A sum of squares for a compass model in a field on an open chain of eight sites

Each site has a spin ½ with Pauli matrices X, Y, Z, and a string is a product of these. Enclose the lowest eigenvalue E₀ of
  (a) H = 4X₁X₂ + 4Z₂Z₃ + 2X₃X₄ + Z₄Z₅ + 2X₅X₆ + 4Z₆Z₇ + 4X₇X₈ − Z₁ − Z₂ − Z₃ − 2Z₄ − 2Z₅ − Z₆ − Z₇ − Z₈
  (b) H = −2X₁X₂ − 2Z₂Z₃ − 3X₃X₄ − 3Z₄Z₅ − 3X₅X₆ − 2Z₆Z₇ − 2X₇X₈ − 2Y₁ − Y₂ − Y₃ − 2Y₄ − 2Y₅ − Y₆ − Y₇ − 2Y₈

Bounds are rounded outwards (lower ones down, upper ones up). Unless stated otherwise, percentages come from the rounded numbers as printed.

(a) Giving each term its own lowest eigenvalue, E₀ ≥ −31. The aim is to write the energy as a constant plus squares A†A, whose means cannot be negative. H is unchanged by the site permutation (1 8)(2 7)(3 6)(4 5). Average the ground state over the group that this generates, and write ≃ between operators that then have equal means. Then H ≃ 8X₁X₂ + 8Z₂Z₃ + 4X₃X₄ + Z₄Z₅ − 2Z₁ − 2Z₂ − 2Z₃ − 4Z₄. In A†A, two strings with real coefficients leave a cross term only if they commute, and a relative factor i reverses that. Take
  A₁ = 3 + 3X₁X₂ − 2Z₁ − iZ₂Y₃X₄
    A₁†A₁ = 23 + 18X₁X₂ − 12Z₁ − 6X₁Y₂Y₃X₄
  A₂ = 3Z₄Z₅ − 6X₅X₆ − 4Z₄ − 3Z₅ − 7iY₅X₆ + iZ₄Y₅X₆ + 2iZ₆Y₇X₈
    A₂†A₂ = 124 − 108Z₅ − 32Z₄ + 48X₅X₆ + 36Z₄Z₅ − 24X₅Y₆Y₇X₈ ≃ 124 − 140Z₄ + 48X₃X₄ + 36Z₄Z₅ − 24X₁Y₂Y₃X₄
  A₃ = 8 + 3X₅X₆ + 9Z₆Z₇ − 2Z₆ + 5iZ₆Y₇X₈
    A₃†A₃ = 183 + 48X₅X₆ + 144Z₆Z₇ − 32Z₆ + 30X₅Y₆Y₇X₈ − 36Z₇ + 90X₇X₈ ≃ 183 + 48X₃X₄ + 144Z₂Z₃ − 32Z₃ + 30X₁Y₂Y₃X₄ − 36Z₂ + 90X₁X₂
Let W = 6A₁†A₁ + A₂†A₂ + 2A₃†A₃, and compare it with the energy term by term:
operator | coefficient in W | in 36H
X₁X₂ | 6·18 + 2·90 = 288 | 288
Z₂Z₃ | 2·144 = 288 | 288
X₃X₄ | 48 + 2·48 = 144 | 144
Z₄Z₅ | 36 | 36
Z₁ | 6·(−12) = −72 | −72
Z₂ | 2·(−36) = −72 | −72
Z₃ | 2·(−32) = −64 | −72
Z₄ | −140 | −144
X₁Y₂Y₃X₄ | 6·(−6) − 24 + 2·30 = 0 | 0
1 | 6·23 + 124 + 2·183 = 628 | 0
So 36H ≃ W − 628 − 8Z₃ − 4Z₄. As ⟨W⟩ ≥ 0 and no string's mean exceeds 1 in size, E₀ ≥ (−628 − 8 − 4)/36 = −160/9 ≥ −17.7778.

For an upper bound, take these blocks side by side (unnormalized, with Z = 1 on ↑):
  4|↑↓↑⟩ + |↑↓↓⟩ − 2|↓↑↑⟩ − 2|↓↑↓⟩ on sites 1, 2 and 3, with ⟨Z₁⟩ = 9/25, ⟨Z₂⟩ = −9/25, ⟨X₃⟩ = 16/25, ⟨Z₃⟩ = 3/5, ⟨X₁X₂⟩ = −4/5, ⟨Z₂Z₃⟩ = −3/5
  6|↑↑⟩ − 3|↑↓⟩ − 3|↓↑⟩ + |↓↓⟩ on sites 4 and 5, with ⟨X₄⟩ = ⟨X₅⟩ = −42/55, ⟨Z₄⟩ = ⟨Z₅⟩ = 7/11, ⟨Z₄Z₅⟩ = 19/55
  2|↑↑↓⟩ − 4|↑↓↑⟩ + 2|↓↑↓⟩ − |↓↓↑⟩ on sites 6, 7 and 8, with ⟨X₆⟩ = 16/25, ⟨Z₆⟩ = 3/5, ⟨Z₇⟩ = −9/25, ⟨Z₈⟩ = 9/25, ⟨Z₆Z₇⟩ = −3/5, ⟨X₇X₈⟩ = −4/5
A term's mean is the product of its parts' means in the blocks. This gives ⟨H⟩ = 4·(−4/5) + 4·(−3/5) + 2·(16/25)·(−42/55) + 19/55 + 2·(−42/55)·(16/25) + 4·(−3/5) + 4·(−4/5) − 9/25 + 9/25 − 3/5 − 2·(7/11) − 2·(7/11) − 3/5 + 9/25 − 9/25 ≤ −16.5549.

Hence −17.7778 ≤ E₀ ≤ −16.5549, a gap of 7.4% of the trial energy's depth below the spectrum's mean (at 0). Numerically (uncertified) E₀ ≈ −17.4308, so the upper bound has 72% of the slack. Of the unrounded lower bound's slack in the ground state, in shares rounded to add up, the squares in turn hold 29%, 19%, 35%, and the leftover terms 17%.

(b) Term by term, E₀ ≥ −29. Average as before. Then H ≃ −4X₁X₂ − 4Z₂Z₃ − 6X₃X₄ − 3Z₄Z₅ − 4Y₁ − 2Y₂ − 2Y₃ − 4Y₄. Take
  A₁ = 3 − 6Z₂Z₃ − 4iX₂Z₃ − iX₃Z₄ + 3iX₁Y₂Z₃ + iX₃Y₄Z₅
    A₁†A₁ = 72 − 36Z₂Z₃ − 48Y₂ − 12Z₂Y₃Z₄ − 36X₁X₂ + 12Z₂Y₃Y₄Z₅
  A₂ = 10 − 5X₁X₂ − 8Y₁ − iX₁Y₂Z₃
    A₂†A₂ = 190 − 100X₁X₂ − 160Y₁ − 10Z₂Z₃ + 16Z₁Y₂Z₃
  A₃ = 8 − 5X₅X₆ − 4Z₆Z₇ − 5Y₆ − 2iX₇Z₈
    A₃†A₃ = 134 − 80X₅X₆ − 64Z₆Z₇ − 80Y₆ − 16Z₆Y₇Z₈ ≃ 134 − 80X₃X₄ − 64Z₂Z₃ − 80Y₃ − 16Z₁Y₂Z₃
  A₄ = 6X₅ − 4X₆ − 4iZ₅ + 3iZ₄Y₅ − iY₆Z₇
    A₄†A₄ = 78 − 48X₅X₆ − 48Y₅ − 36Z₄Z₅ − 8Z₆Z₇ + 8Z₅Y₆Z₇ − 6Z₄Y₅Y₆Z₇ ≃ 78 − 48X₃X₄ − 48Y₄ − 36Z₄Z₅ − 8Z₂Z₃ + 8Z₂Y₃Z₄ − 6Z₂Y₃Y₄Z₅
Let W = 5A₁†A₁ + 3A₂†A₂ + 3A₃†A₃ + 10A₄†A₄:
operator | in W | in 120H
X₁X₂ | 5·(−36) + 3·(−100) = −480 | −480
Z₂Z₃ | 5·(−36) + 3·(−10) + 3·(−64) + 10·(−8) = −482 | −480
X₃X₄ | 3·(−80) + 10·(−48) = −720 | −720
Z₄Z₅ | 10·(−36) = −360 | −360
Y₁ | 3·(−160) = −480 | −480
Y₂ | 5·(−48) = −240 | −240
Y₃ | 3·(−80) = −240 | −240
Y₄ | 10·(−48) = −480 | −480
Z₂Y₃Z₄ | 5·(−12) + 10·8 = 20 | 0
Z₂Y₃Y₄Z₅ | 5·12 + 10·(−6) = 0 | 0
Z₁Y₂Z₃ | 3·16 + 3·(−16) = 0 | 0
1 | 5·72 + 3·190 + 3·134 + 10·78 = 2112 | 0
So 120H ≃ W − 2112 + 2Z₂Z₃ − 20Z₂Y₃Z₄. Thus E₀ ≥ (−2112 − 2 − 20)/120 = −1067/60 ≥ −17.7834.

For an upper bound, take these blocks side by side:
  −2i|↑↑⟩ + |↑↓⟩ + 2|↓↑⟩ on sites 1 and 2, with ⟨Y₁⟩ = 8/9, ⟨Y₂⟩ = ⟨X₁X₂⟩ = 4/9, ⟨Z₂⟩ = 7/9
  (4 − 4i)|↑↑↑⟩ + 3i|↑↑↓⟩ + (3 + 3i)|↑↓↑⟩ − 7|↑↓↓⟩ + (3 + 3i)|↓↑↑⟩ − 3|↓↑↓⟩ on sites 3, 4 and 5, with ⟨Y₃⟩ = 22/45, ⟨Z₃⟩ = 3/5, ⟨Y₄⟩ = 2/3, ⟨X₅⟩ = −28/45, ⟨Y₅⟩ = 28/45, ⟨X₃X₄⟩ = 26/45, ⟨Z₄Z₅⟩ = 7/15
  −4i|↑↑↑⟩ + 7|↑↑↓⟩ + 5|↑↓↑⟩ + 2i|↑↓↓⟩ + (1 + 2i)|↓↑↑⟩ + (−4 + 2i)|↓↑↓⟩ + (−6 + 3i)|↓↓↑⟩ + (−2 − 4i)|↓↓↓⟩ on sites 6, 7 and 8, with ⟨X₆⟩ = −37/46, ⟨Y₆⟩ = 37/92, ⟨Y₇⟩ = 3/4, ⟨Y₈⟩ = 39/46, ⟨Z₆Z₇⟩ = 19/46, ⟨X₇X₈⟩ = 47/92
This gives ⟨H⟩ = −2·(4/9) − 2·(7/9)·(3/5) − 3·(26/45) − 3·(7/15) − 3·(−28/45)·(−37/46) − 2·(19/46) − 2·(47/92) − 2·(8/9) − 4/9 − 22/45 − 2·(2/3) − 2·(28/45) − 37/92 − 3/4 − 2·(39/46) ≤ −16.4415.

Hence −17.7834 ≤ E₀ ≤ −16.4415, a gap of 8.2% of the trial energy's depth below the spectrum's mean (at 0). Numerically E₀ ≈ −17.4092, so the upper bound has 72% of the slack. The squares hold 5%, 3%, 36%, 14%, and the leftover terms 42%.